A one-dimensional cluster ABC with contact forces

The real line holds one particle A of mass 5, one particle B of mass 3 and one particle C of mass 9. H = Σpᵢ²/2mᵢ + Σgᵢⱼδ(xᵢ − xⱼ) over three pairs (ħ = 1), where g(AB) = −4, g(AC) = −1 and g(BC) = 1. Is ABC stable, and where is the bottom E of its spectrum?

Decimal bounds, including those on the margin of stability, are rounded outwards (lower ones down, upper ones up). Percentages come from the printed bounds.

A pair of reduced mass μ has the cusp exp(−κ|x|), with κ = −μg: κ(AB) = 4 × 15/8 = 15/2, κ(AC) = 1 × 45/14 = 45/14 and κ(BC) = −1 × 9/4 = −9/4. So AB is bound at −½ × 15/2 × 4 = −15 and AC is bound at −½ × 45/14 × 1 = −45/28.

Hall–Post: the internal kinetic energy is the sum of the pairs' relative ones with weights (mᵢ + mⱼ)/17, and each weight divides that pair's energy. Dropping the BC repulsion leaves E ≥ −15/(8/17) − (45/28)/(14/17) = −3315/98 ≥ −33.8266.

Barta: E is at least the least Hψ/ψ of any positive ψ. The product ψ of the three cusps cancels every δ, and decays in each gap at the rate a = Σκ of the pairs spanning it. With vᵢ = −∂ᵢ ln ψ/mᵢ, the three orderings up to reflection have
ordering | a | v | Hψ/ψ = −Σ½mv² | probability
ABC | 75/7, 27/28 | −15/7, 13/4, 3/28 | −1125/98 − 507/32 − 81/1568 = −219/8 | 49/158
ACB | 75/7, 21/4 | −15/7, 17/28, 7/4 | −1125/98 − 2601/1568 − 147/32 = −993/56 | 9/158
BAC | 21/4, 27/28 | −7/4, 6/7, 3/28 | −147/32 − 90/49 − 81/1568 = −363/56 | 50/79
The least value, in ABC, proves E ≥ −219/8 = −27.3750. The probabilities go as 1/Πa, and averaging gives E ≤ −60177/4424 ≤ −13.6023.

The v need not be a gradient. Squaring ∂ᵢ + mᵢvᵢ proves E ≥ −max Σ½mv² whenever the separation speeds of two neighbours, before and after their exchange, add up to at least −2g: 8 for AB, 2 for AC and −2 for BC. The optimum rounds to this, with v reversed and negated in mirror images.
ordering | v | Σ½mv²
ABC | −1.62, 2.43, 0.09 | 15.4548
ACB | −2.08, 0.78, 1.12 | 15.4354
BAC | −2.8, 1.15, 0.29 | 15.4447
In ABC, for instance, AB has 4.05 + 3.95 = 8 with BAC and BC has −2.34 + 0.34 = −2 with ACB. Hence E ≥ −15.4548.

For an upper bound, let the rate in a gap depend freely on the two groups that it separates: a = 7.5 for A–BC, 7.5 for B–AC and 0.01 for C–AB.
ordering | probability, rounded to sum to 1 | v | Σ½mv² | contacts Σga
ABC | 0.4997 | −1.5, 749/300, 1/900 | 14.98 | −30 + 0.01 = −29.99
ACB | 0.0006 | −1.5, 0, 2.5 | 15.00 | −7.5 + 7.5 = 0
BAC | 0.4997 | −2.5, 1.498, 1/900 | 14.99 | −30 − 0.01 = −30.01
The unrounded entries give E ≤ −14.9999, and sums of 3, 8 and 24 such functions give −15.0021, −15.0535 and −15.0990 (0.68 s).

Against E ≤ −15.0990, relative gaps are 124% for Hall–Post, 81% for Barta and 2.3% for the unrounded v, whose bound is −15.4483 (9 ms). Dropping the BC repulsion lowers that to −17.043. Uncertified, the optimum's multipliers (and the trial state) give probability 0.437 (0.488) to BAC, 0.453 (0.453) to ABC and 0.110 (0.059) to ACB, while ⟨δ⟩ is 7.34 (7.46) for AB, 2.29 (1.11) for AC and 0.74 (0.72) for BC.

Thresholds are −15 for C + AB, −45/28 for B + AC and 0 for A + BC. So ABC is stable, by at least 0.0990 and at most 0.4483, against C + AB.